Ground-state bootstrap of a Kerr oscillator

A bosonic mode a has, with no cut-off on the number of quanta,
  H = a†²a² − 4a†a + 0.5(a†²a + a†a²).
Bound its lowest eigenvalue E₀ on both sides.

Bounds, including derived ones, are rounded outwards (lower ones down, upper ones up). Widths and growth factors come from the printed numbers, and keep two significant digits.

Means are taken in a ground state, averaged over complex conjugation, so they are real. The equation of motion is
  [a, H] = 2a†a² + a†a + 0.5a² − 4a
For y(m, n) = ⟨a†ᵐaⁿ⟩, stationarity is the recursion
  2(m − n) y(m + 1, n + 1) + 0.5(m − 2n) y(m + 1, n) + 0.5(2m − n) y(m, n + 1) + (m − n)(m + n − 5) y(m, n) − 0.5n(n − 1) y(m, n − 1) + 0.5m(m − 1) y(m − 1, n) = 0
Some of its first cases, as ⟨[O, H]⟩ = 0, are
  O = a: 2⟨a†a²⟩ + 0.5⟨a²⟩ + ⟨a†a⟩ − 4⟨a⟩ = 0
  O = a²: 4⟨a†a³⟩ + ⟨a³⟩ + 2⟨a†a²⟩ − 6⟨a²⟩ + ⟨a⟩ = 0
  O = a†a²: 2⟨a†²a³⟩ + 1.5⟨a†²a²⟩ − 2⟨a†a²⟩ + ⟨a†a⟩ = 0
  O = a³: 6⟨a†a⁴⟩ + 1.5⟨a⁴⟩ + 3⟨a†a³⟩ − 6⟨a³⟩ + 3⟨a²⟩ = 0
No operator lowers the ground energy, so ⟨O†[H, O]⟩ ≥ 0:
  O = a: −2⟨a†²a²⟩ − 1.5⟨a†a²⟩ + 4⟨a†a⟩ ≥ 0
  O = a†: 2⟨a†²a²⟩ + 1.5⟨a†a²⟩ + 2⟨a⟩ − 4 ≥ 0
  O = a†a: −0.5⟨a†a²⟩ ≥ 0
  O = a²: −4⟨a†³a³⟩ − 3⟨a†²a³⟩ + 6⟨a†²a²⟩ − ⟨a†a²⟩ ≥ 0
  O = a†²: 4⟨a†³a³⟩ + 3⟨a†²a³⟩ + 18⟨a†²a²⟩ + 15⟨a†a²⟩ + 12⟨a⟩ − 12 ≥ 0

For a short certificate, H equals −9.9 + v†Gv, where the positive pivots of G's Gaussian elimination show that it is a sum of squares:
  v = (a², a†a, a, a†, 1), G = [0.0502, 0, 0.1499, 0, 0.1448; 0, 0.9498, −0.2418, 0.5919, −2.923; 0.1499, −0.2418, 0.5225, −0.1448, 1.211; 0, 0.5919, −0.1448, 0.3737, −1.8029; 0.1448, −2.923, 1.211, −1.8029, 9.5263], pivots ≈ 0.050, 0.95, 0.013, 0.0022, 0.019
So E₀ ≥ −9.9.

By themselves, squares O†O with O above degree 2 add nothing, since their leading terms can't cancel. They count in the rows that impose both ⟨O†O⟩ ≥ 0 and ⟨O†[H, O]⟩ ≥ 0. The table has the least and greatest ⟨H⟩ that the constraints allow, for all O up to a degree, from exactly checked semidefinite duals. The width between them is relative to 1.54, the best upper bound's gain over the best coherent state, whose energy is about −8.310.

constraints | free moments | lower | upper | width | seconds
squares only | 8 | −9.8545 | none | — | 0.02
both, degree 2 | 7 | −9.8541 | −6.05 | 2.5 | 0.03
both, degree 3 | 10 | −9.84604 | −9.819 | 0.018 | 0.06
both, degree 4 | 13 | −9.84564982 | −9.84547 | 1.2×10⁻⁴ | 0.09
both, degree 5 | 16 | −9.84564982 | −9.84564981 | 6.5×10⁻⁹ | 0.2

A trial state with 70 oscillator states gives E₀ ≤ −9.84564981. With constraints left out at degree 3, each bound's distance from the opposite end of the best interval, [−9.84564982, −9.84564981], grows by the factor in brackets:

restriction | lower | upper
O above degree 2 only annihilates | −9.8488 (×8.1) | −6.08 (×140)
O above degree 2 has at most one creation operator | −9.8486 (×7.6) | −6.38 (×130)
⟨O†[H, O]⟩ ≥ 0 only to degree 2, stationarity kept | −9.8472 (×4.0) | −6.38 (×130)
⟨O†O⟩ only to degree 2 | −9.8495 (×9.9) | −9.785 (×2.3)

With ⟨H⟩ at most the trial state's energy, the constraints bound other means, beside uncertified values.

mean of | certified at degree 3 | an optimum with squares only
a†a | [3.7291, 3.7308] | 3.73
a†²a² | [11.1302, 11.1393] | 11.11
a† + a | [−3.5650, −3.5623] | −3.56
a†² + a² | [5.0548, 5.0587] | 5.00

The best coherent state, rounded to a = −1.8, gives E₀ ≤ −8.294. On the Fock states |2⟩, |3⟩, |4⟩, |5⟩, |6⟩,
  H = [−6, √3, 0, 0, 0; √3, −6, 3, 0, 0; 0, 3, −4, 2√5, 0; 0, 0, 2√5, 0, 2.5√6; 0, 0, 0, 2.5√6, 6],
and the vector (−0.46, 1, −0.99, 0.6, −0.23) gives E₀ ≤ −9.755. The ratio ⟨a†²a²⟩/⟨a†a⟩² is in [0.7996, 0.8011], so the number distribution is narrower than Poisson's. The variance of a + a† is in [0.803, 0.831], below the vacuum's 1.